Density-matrix bounds for FAlN⁻ as N–Al–F bends, (8e, 8o)

The model geometry is linear, with these bond lengths in Å: Al–N 1.69; Al–F 1.71. From there the angle N–Al–F is set to θ = 90°, 105°, 120°, 135°, 150°, 165° and 180°. At each point H is the Coulomb Hamiltonian of 8 electrons in the 8 natural orbitals of a ¹A′ CASSCF/def2-SVP solution, with 11 inner orbitals (9 a′, 2 a″) kept full. This finite model is defined by its integrals in double precision, and its lower bounds say nothing about the continuum.

Orbitals at 165° (Cs labels; main atomic weights; outer means beyond the valence shells):
1 (a′): σ(Al–F); F 2p 77%, F 2s 10%
2 (a′): mixed; N 2p 71%, Al 3p 15%
3 (a″): π(Al–N); N 2p 67%, Al 3p 31%
4 (a′): mixed; N 2p 57%, Al 3s 21%
5 (a′): σ*(Al–N); N 2p 42%, Al 3s 30%
6 (a″): π*(Al–N); Al 3p 61%, N 2p 32%
7 (a′): mixed; Al 3p 38%, N 2p 27%, Al 3s 23%
8 (a′): outer

E(θ) is H's lowest singlet eigenvalue, in millihartree (mEh) from −395.513 hartree. The correlation energy will mean its depth below the restricted Hartree–Fock solution of H that is reached from Φ, the closed-shell determinant of these orbitals with most weight in that state. How do the lower bounds hold up along this path, and do MP2 or coupled cluster fall below them?

Energy bounds are rounded outwards (lower ones down, upper ones up), and MP2, CCSD and CCSD(T) energies towards E. The bounds' gaps, and the percentages that follow, come from the printed numbers.

⟨H⟩ is linear in the one- and two-electron density matrices (the moments), so its minimum under conditions that every state obeys is a lower bound, here certified in interval arithmetic. The minimizing moments are called the optimum. With annihilators a, occupations n = a†a and their total N, ⟨B†B⟩ ≥ 0 for any linear combination B of monomials aa (D), a†a† (Q) or a†a (G). For aaa (T1) or a†aa (T2), the three-electron terms cancel in ⟨B†B + BB†⟩ ≥ 0. The moments are spin-invariant, and obey the sum rules ⟨X(N − 8)⟩ = ⟨XS_z⟩ = 0 for X = 1 or a†a.

Full CI gives the trial state Ψ (¹A′), which is numerically exact, so the gaps below are the lower bounds' own slack.
θ | natural occupations | weight of Φ | correlation energy | E ≤
90° | 1.99 1.97 1.86 1.59 0.42 0.14 0.02 0.01 | 0.73 | 121 | −105.243
105° | 1.99 1.97 1.88 1.68 0.32 0.11 0.03 0.01 | 0.78 | 138 | −132.943
120° | 1.99 1.97 1.89 1.73 0.27 0.10 0.03 0.01 | 0.81 | 149 | −150.311
135° | 1.99 1.96 1.90 1.77 0.23 0.10 0.04 0.01 | 0.82 | 157 | −159.607
150° | 1.99 1.95 1.90 1.82 0.19 0.09 0.05 0.01 | 0.84 | 161 | −163.362
165° | 1.99 1.93 1.91 1.86 0.14 0.09 0.07 0.01 | 0.85 | 163 | −164.216
180° | 1.99 1.91 1.91 1.90 0.11 0.09 0.09 0.01 | 0.86 | 164 | −164.250

Lower bounds, with each gap as a share of the correlation energy:
θ | DQ | DQG | DQG+T1 | DQG+T1+T2
90° | −768 (548%) | −119.91 (12%) | −111.77 (5.4%) | −106.207 (0.80%)
105° | −779 (468%) | −146.21 (9.6%) | −138.85 (4.3%) | −133.953 (0.73%)
120° | −817 (447%) | −162.94 (8.5%) | −156.00 (3.8%) | −151.453 (0.77%)
135° | −862 (447%) | −171.81 (7.8%) | −165.40 (3.7%) | −160.931 (0.84%)
150° | −909 (463%) | −174.99 (7.2%) | −169.58 (3.9%) | −164.921 (0.97%)
165° | −947 (480%) | −175.21 (6.7%) | −171.01 (4.2%) | −166.026 (1.1%)
180° | −962 (486%) | −174.91 (6.5%) | −171.30 (4.3%) | −166.201 (1.2%)
mean seconds | 0.1 | 0.2 | 0.6 | 4.2

Next is the DQG optimum, uncertified. An eigenvalue is the least value of a condition's mean square over B with coefficients of norm 1 (– if above −10⁻⁵).
θ | DQG gap | largest difference from Ψ's occupations | T1 eigenvalue | T2 eigenvalue | gap closed by T1
90° | 14.667 | 0.042 | −0.023 | −0.036 | 55%
105° | 13.267 | 0.033 | −0.021 | −0.031 | 55%
120° | 12.629 | 0.027 | −0.019 | −0.028 | 55%
135° | 12.203 | 0.028 | −0.017 | −0.026 | 53%
150° | 11.628 | 0.031 | −0.015 | −0.023 | 47%
165° | 10.994 | 0.025 | −0.014 | −0.020 | 38%
180° | 10.66 | 0.018 | −0.013 | −0.018 | 34%

At 90°, where the DQG gap is largest in mEh, Ψ has the leading weights |22220000⟩ 0.725, |22202000⟩ 0.157, |22111100⟩ 0.044 (digits are occupations of that point's natural orbitals, in order). The DQG optimum violates T1, for example on orbitals 3 [π(Al–N)] and 6 [π*(Al–N)]. For B = a₆↑a₃↓a₃↑ (braces are anticommutators), {B†, B} = n₃↑n₃↓n₆↑ + (1−n₃↑)(1−n₃↓)(1−n₆↑) = 1 − n₃↑ − n₃↓ − n₆↑ + n₃↑n₃↓ + n₃↑n₆↑ + n₃↓n₆↑ has the mean 0.006 in Ψ, but −0.007 in that optimum. Alone, this inequality gives E ≥ −119.79, closing 0.8% of the gap.

That optimum also violates T2, for example on orbitals 3 [π(Al–N)], 5 [nonbonding] and 6 [π*(Al–N)]. For B = a†₅↓a₆↑a₃↑, {B†, B} = n₃↑(1−n₅↓)n₆↑ + (1−n₃↑)n₅↓(1−n₆↑) = n₅↓ − n₃↑n₅↓ + n₃↑n₆↑ − n₅↓n₆↑ has the mean 0.006 in Ψ, but −0.007 in that optimum. Alone, this inequality gives E ≥ −119.82, closing 0.6% of the gap.

At 165°, Ψ has the leading weights |22220000⟩ 0.855, |22202000⟩ 0.041, |22111100⟩ 0.025. The DQG optimum violates T2, for example on orbitals 3 [π(Al–N)], 4 [mixed], 5 [σ*(Al–N)] and 6 [π*(Al–N)]. Take B₁ = a†₄↓a₆↑a₄↑ and B₂ = a†₃↓a₅↑a₄↑.
rounded mean of | Ψ | DQG
{B₁†, B₁} = n₄↑(1−n₄↓)n₆↑ + (1−n₄↑)n₄↓(1−n₆↑) = n₄↓ − n₄↑n₄↓ + n₄↑n₆↑ − n₄↓n₆↑ | 0.024 | 0.022
{B₂†, B₂} = (1−n₃↓)n₄↑n₅↑ + n₃↓(1−n₄↑)(1−n₅↑) | 0.004 | −0.001
{B₁†, B₂} = −[n₄↑ + (1−n₄↑)]a†₃↓a†₆↑a₅↑a₄↓ = −a†₃↓a†₆↑a₅↑a₄↓ | −0.006 | −0.010
The last column's −0.001 for B₂ is already impossible, and the cross term makes it worse. For B = B₁ + 2B₂, ⟨B†B + BB†⟩ = 0.022 − 4×0.001 − 4×0.010 = −0.022, against 0.016 in Ψ. Alone, this 2×2 block gives E ≥ −175.10, closing 1.0% of the gap.

That optimum also violates T1, for example on orbitals 4 [mixed] and 5 [σ*(Al–N)]. For B = a₅↓a₅↑a₄↑, {B†, B} = n₄↑n₅↑n₅↓ + (1−n₄↑)(1−n₅↑)(1−n₅↓) = 1 − n₄↑ − n₅↑ − n₅↓ + n₄↑n₅↑ + n₄↑n₅↓ + n₅↑n₅↓ has the mean 0.003 in Ψ, but −0.002 in that optimum. Alone, this inequality gives E ≥ −175.18, closing 0.3% of the gap.

At 180°, Ψ has the leading weights |22220000⟩ 0.860, |21211100⟩ 0.023, |22111010⟩ 0.023. The DQG optimum violates T1, for example on orbitals 2 [π(Al–N)], 4 [σ(Al–N)] and 6 [π*(Al–N)]. Take B₁ = a₆↑a₄↓a₄↑ and B₂ = a₆↑a₂↓a₂↑.
rounded mean of | Ψ | DQG
{B₁†, B₁} = n₄↑n₄↓n₆↑ + (1−n₄↑)(1−n₄↓)(1−n₆↑) = 1 − n₄↑ − n₄↓ − n₆↑ + n₄↑n₄↓ + n₄↑n₆↑ + n₄↓n₆↑ | 0.050 | 0.051
{B₂†, B₂} = n₂↑n₂↓n₆↑ + (1−n₂↑)(1−n₂↓)(1−n₆↑) | 0.003 | −0.002
{B₁†, B₂} = [n₆↑ + (1−n₆↑)]a†₄↑a†₄↓a₂↓a₂↑ = a†₄↑a†₄↓a₂↓a₂↑ | 0.010 | 0.016
The last column's −0.002 for B₂ is already impossible, and the cross term makes it worse. For B = B₁ − 2B₂, ⟨B†B + BB†⟩ = 0.051 − 4×0.002 − 4×0.016 = −0.021, against 0.022 in Ψ. Alone, this 2×2 block, the better of two tried, gives E ≥ −174.74, closing 1.6% of the gap.

MP2, CCSD (iterated from the CISD amplitudes) and CCSD(T) are floating-point values for the same H, on the restricted Hartree–Fock solution that Φ relaxes to. A value below a lower bound is marked with the first rung that shows it. Unmarked values lie above E.
θ | HOMO–LUMO gap (hartree) | MP2 | CCSD | CCSD(T)
90° | 0.34 | −38.3 | −92.6 | −108.6 < DQG+T1+T2
105° | 0.35 | −75.9 | −123.7 | −135.8 < DQG+T1+T2
120° | 0.36 | −110.6 | −143.9 | −151.58 < DQG+T1+T2
135° | 0.38 | −138.3 | −154.9 | −158.73
150° | 0.40 | −158.2 | −159.2 | −160.9
165° | 0.45 | −169.4 < DQG+T1+T2 | −159.7 | −160.9
180° | 0.48 | −172.7 < DQG+T1 | −159.5 | −160.8
CCSD(T) is below this H's exact energy at 90°, 105° and 120°, at 90° by at least −106.207 − (−108.6) = 2.393 mEh (2.0% of the correlation energy). MP2 is below this H's exact energy at 165° and 180°, at 180° by at least −166.201 − (−172.7) = 6.499 mEh (4.0% of the correlation energy).

One point's lower bound and another's upper bound enclose E(90°) − E(180°), which the trial energies put at 59.007.
conditions | at least | at most | width over that
DQG | −119.91 − (−164.250) = 44.34 | −105.243 − (−174.91) = 69.667 | 43%
DQG+T1 | −111.77 − (−164.250) = 52.48 | −105.243 − (−171.30) = 66.057 | 23%
DQG+T1+T2 | −106.207 − (−164.250) = 58.043 | −105.243 − (−166.201) = 60.958 | 4.9%
Even the last rung cannot show that 180° is lower than 150° or 165°.